Bounds on ground-state correlations in the spinless t–V model on a branched chain with three sites per cell at n = 1/2

Spinless fermions move on an infinite one-dimensional lattice with sites A, B and C in each cell. Each cell's bonds, with the far end's cell offset in brackets, are of two types:
  α: A–C, B–C
  β: C–C(1)
Coordination numbers are 1 for A and B, and 4 for C.

  H = Σ_bonds [−t T_ij + V q_i q_j],

with T_ij = c†_i c_j + h.c. and q_i = n_i − ½. Here t = 1 and V = 3. There are n = 1/2 fermions per site, or 3/2 per cell, and e is the ground-state energy per site. What can be proved about ⟨q(C0) q(C1)⟩ and ⟨T(A0,C0)⟩ and about other local means, in any ground state averaged over the translations and point symmetries of H? Sites are named by position, so B1 is site B of cell 1.

Bounds and proved ranges are rounded outwards (lower ends down, upper ends up), and a tiny safety margin can shift even round values. Percentages and ratios come from the printed numbers.

Averaging also over the particle–hole symmetry changes none of the means bounded here. The state's expectation values (moments) have the given density, and obey four more kinds of constraint. Minimizing and maximizing a mean over all symmetric moments that do so is a semidefinite program, whose dual certifies the range.

Positivity: ⟨O†O⟩ ≥ 0 for every O on one bond, and for all linear combinations of the following. Operators are taken from windows: those of radius 0 to 10, counted in bonds, around the sites A0 B0 C0 A1 B1 C1 A2 C2 hold 8, 11, 17, 23, …, 59 and 65 sites. The largest supplies c_i. That of radius 6 supplies n_i; c†_i c_j; c_i c_j; q_i c_j. Here a pair i, j is a bond. Adjoints are included. Positivity is also imposed for all O on the sites A0 B0 C0 A1 B1 C1. These involve 466 moments and give e ≥ −0.93182.

Energy: a ground state lies below every trial state. Uncorrelated sites, filled at random, have energy 0. A Hartree–Fock state in a doubled cell (densities that differ by up to 0.91 on equivalent sites) gives e ≤ −0.92290. A matrix-product state of bond dimension 16 gives e ≤ −0.92625. So the moments' energy is held below −0.92625.

Stationarity: ⟨[H, O]⟩ = 0 for every number-conserving O. A search among O of low degree gave nine independent equations with no new moments, raising the bound to −0.93155. An example follows.
O = q_k c†_i c_j − h.c., with i = C0, j = A0, k = B0, gives after merging equivalent terms
  −2⟨q(A0) q(B0)⟩ + 0.75⟨T(A0,C0)⟩ + 2⟨q(A0) q(C0)⟩ − ⟨q(C0) T(A0,B0)⟩ − 2⟨q(A0) T(B0,C1)⟩ + 6⟨q(A0) q(C1) T(B0,C0)⟩ = 0.
From the best trial state's unrounded means these terms are about −0.40, 0.31, −0.43, 0.05, 0.02 and 0.45, which cancel to two decimals. Without stationarity, the moments found at the lowest and highest ⟨q(C0) q(C1)⟩ make it −0.18 and 0.14.

Stability: the state is a ground state of H − μN for some chemical potential μ, so ⟨O†[H − μN, O]⟩ ≥ 0. This is imposed for linear combinations of one-site operators from the window of radius 6. Particle–hole symmetry allows μ = 0, so they may add or remove particles. For Hermitian O it is the sum rule ⟨[O, [H, O]]⟩ ≥ 0:
  O = q(C0) gives 2⟨T(A0,C0)⟩ + 2⟨T(C0,C1)⟩ ≥ 0.

The table has the proved ranges as constraints are added, and then as some are weakened again.
constraints | ⟨q(C0) q(C1)⟩ | ⟨T(A0,C0)⟩ | seconds
single bonds and energy | −0.2500 to 0.2443 | −0.236 to 1.000 | <0.1
positivity and energy | −0.1921 to −0.1362 | 0.340 to 0.490 | 5
+ stationarity | −0.1773 to −0.1507 | 0.381 to 0.455 | 5
+ stability | −0.1773 to −0.1507 | 0.381 to 0.455 | 5
no energy ceiling | −0.2500 to 0.0675 | −0.001 to 0.666 | 4
no energy ceiling and no stability | −0.2500 to 0.2500 | −0.620 to 0.666 | 3
For ⟨q(C0) q(C1)⟩, stationarity narrows the range by 52%. With no ceiling it is 12 times as wide, and there stability cuts 37% of the range. For ⟨T(A0,C0)⟩, stationarity narrows the range by 51%. With no ceiling it is 9.0 times as wide, and there stability cuts 48% of the range.

With all constraints, the proved ranges are these, beside uncertified values.
mean | bonds apart | proved range | best trial state | mean field
⟨T(A0,C0)⟩ | 1 | 0.381 to 0.455 | 0.413 | 0.398
⟨T(C0,C1)⟩ | 1 | 0.134 to 0.226 | 0.177 | 0.176
⟨q(C0) q(C1)⟩ | 1 | −0.1773 to −0.1507 | −0.1614 | −0.1621
⟨q(A0) q(C0)⟩ | 1 | −0.221 to −0.203 | −0.215 | −0.218
⟨q(C0) q(C2)⟩ | 2 | 0.115 to 0.166 | 0.147 | 0.154
⟨q(A0) q(B0)⟩ | 2 | 0.174 to 0.209 | 0.199 | 0.205
⟨q(A0) q(C1)⟩ | 2 | 0.156 to 0.184 | 0.175 | 0.178

The ranges prove, for instance, ⟨T(A0,C0)⟩ > ⟨T(C0,C1)⟩, ⟨q(C0) q(C1)⟩ > ⟨q(A0) q(C0)⟩ and ⟨q(A0) q(B0)⟩ > ⟨q(C0) q(C2)⟩. They exclude none of the mean-field values. The energy itself is known to 0.57% of the 0.92625 gained over the uncorrelated sites: −0.93155 ≤ e ≤ −0.92625.